Quantum bond vibrations in a C₂₇H₁₅ skeleton with seven six-membered rings

In a Su–Schrieffer–Heeger model without Coulomb terms, 27 π electrons in all, each of spin ½, move on 27 carbon atoms, bonded along 1–2–3–4–5–6–7–8–9–10–1, 3–8, 5–19–20–21–22–23–18–19, 6–16–17–18, 7–13–14–15–16, 9–11–12–13, 14–27–26–25–24–15. The one-electron matrix h has −t on each of the 33 bonds, and each t is the coordinate of its own untruncated oscillator, with the potential (t − 1)²/κ and the quantum ω. In units of an unstrained bond's hopping, κ = 0.6 and ω = 0.1. Enclose the ground energy E, counted from the free oscillators' zero-point energy.

Bounds are rounded outwards (lower ones down, upper ones up), and both terms of a bond's energy are rounded so as to lower it. The tables' gaps come from the printed numbers.

At t = 1, det(x + h) = x(x − 1)(x + 1)(x² − 3)(x²² − 29x²⁰ + 358x¹⁸ − 2475x¹⁶ + 10615x¹⁴ − 29582x¹² + 54542x¹⁰ − 66386x⁸ + 52146x⁶ − 25114x⁴ + 6665x² − 738). The occupied Hückel levels are −2.655, −2.277, −2.219, −1.797, −1.732, −1.563, −1.302, −1.211, −1.165, −1.000, −0.825, −0.766, −0.621, 0, the last singly, which give −38.266. A Lewis structure that doubles 1–10, 3–4, 5–6, 7–13, 8–9, 11–12, 14–27, 15–24, 16–17, 18–23, 19–20, 21–22, 25–26, at t = 1.6, gives E ≤ −13·2.6 = −33.8.

At any geometry the electrons' energy is at least −tr|X|, with X = h − μ, and tr|X| ≤ tr(A + XA⁻¹X)/2 for every matrix A > 0. That is quadratic in the t's, so H lies above a set of softened harmonic oscillators. For μ = 0 and a diagonal A, each atom adds −A/2. A bond gains −ct², with c the mean of 1/A on its two atoms, and its ground energy is −c/(1 − κc) + (ω/2)(√(1 − κc) − 1).
A = 2.2, as in McClelland's bound, gives E ≥ −27·1.1 − 33(0.625 + 0.0074) = −50.5692. Better, take A = 2 on the 15 atoms with two bonds and 2.4 on the twelve atoms with three bonds:
nine bonds of type 2–2: c = 1/2, 1 − κc = 7/10, energy −0.7143 − 0.0082
twelve bonds of type 2–3: c = 11/24, 1 − κc = 29/40, energy −0.6322 − 0.0075
twelve bonds of type 3–3: c = 5/12, 1 − κc = 3/4, energy −0.5556 − 0.0067
So E ≥ −(15·2 + 12·2.4)/2 − 9·0.7225 − 12·0.6397 − 12·0.5623 = −50.3265.

From above, relaxing the bonds to t = 1 + κp, with p the bond order, moves the levels to −3.52, −3.06, −2.98, −2.45, −2.37, −2.11, −1.75, −1.63, −1.58, −1.38, −1.14, −1.06, −0.89, 0, at an elastic cost of 6.792. From the unrounded levels, that determinant gives E ≤ −45.046, and mixing in states with one phonon and one electron–hole pair gives E ≤ −45.143 (40 ms). The tables give upper minus lower bound relative to the upper bound's gain over Hückel, here 6.877. The choice A = |X|, with μ at the Fermi level, makes the inequality exact at one geometry, but here μ lies on the half-filled level, so |X| is singular. The first two rows are worked above, and the last bound is a separate certificate with a full matrix A.
A | E ≥ | gap
a number | −50.5692 | 79%
by number of bonds | −50.3265 | 75%
optimized (10 ms) | −45.575 | 6.3%

The optimized A leaves frequencies of 0.53 to 0.87 times ω. Against the determinant it loses 0.529, 23% of that in the potential's minimum and 77% in zero-point energy, while the phonon admixture gains 0.097. Uncertified:
bonds | relaxed t | mean t in the lower bound
1–2 | 1.41 | 1.40
1–10, 16–17 | 1.40 | 1.40
2–3, 12–13 | 1.34 | 1.33
3–4, 18–23 | 1.33 | 1.33
3–8, 6–7 | 1.31 | 1.30
4–5 | 1.38 | 1.38
5–6 | 1.32 | 1.31
5–19, 13–14 | 1.26 | 1.26
6–16, 9–11 | 1.31 | 1.31
7–8, 8–9, 17–18 | 1.32 | 1.32
7–13, 18–19 | 1.33 | 1.32
9–10, 14–15 | 1.34 | 1.34
11–12 | 1.45 | 1.44
14–27 | 1.35 | 1.35
15–16 | 1.24 | 1.24
15–24, 21–22 | 1.36 | 1.36
19–20 | 1.36 | 1.35
20–21, 24–25, 26–27 | 1.42 | 1.42
22–23 | 1.44 | 1.43
25–26 | 1.37 | 1.37

one change | range of relaxed t | E ≥, optimized A | E ≤ | gap
ω = 0.03 | as above | −45.269 | −45.077 | 2.8%
ω = 0.3 | as above | −46.331 | −45.305 | 15%
ω = 0.5 | as above | −47.029 | −45.439 | 22%
ω = 1 | as above | −48.653 | −45.703 | 40%
κ = 0.1 | 1.04 to 1.07 | −39.534 | −39.415 | 10%
κ = 0.2 | 1.08 to 1.15 | −40.755 | −40.563 | 8.4%
κ = 0.3 | 1.12 to 1.22 | −41.967 | −41.709 | 7.5%
κ = 1.2 | 1.45 to 1.91 | −52.740 | −52.002 | 5.4%
κ = 1.5 | 1.54 to 2.16 | −56.320 | −55.432 | 5.2%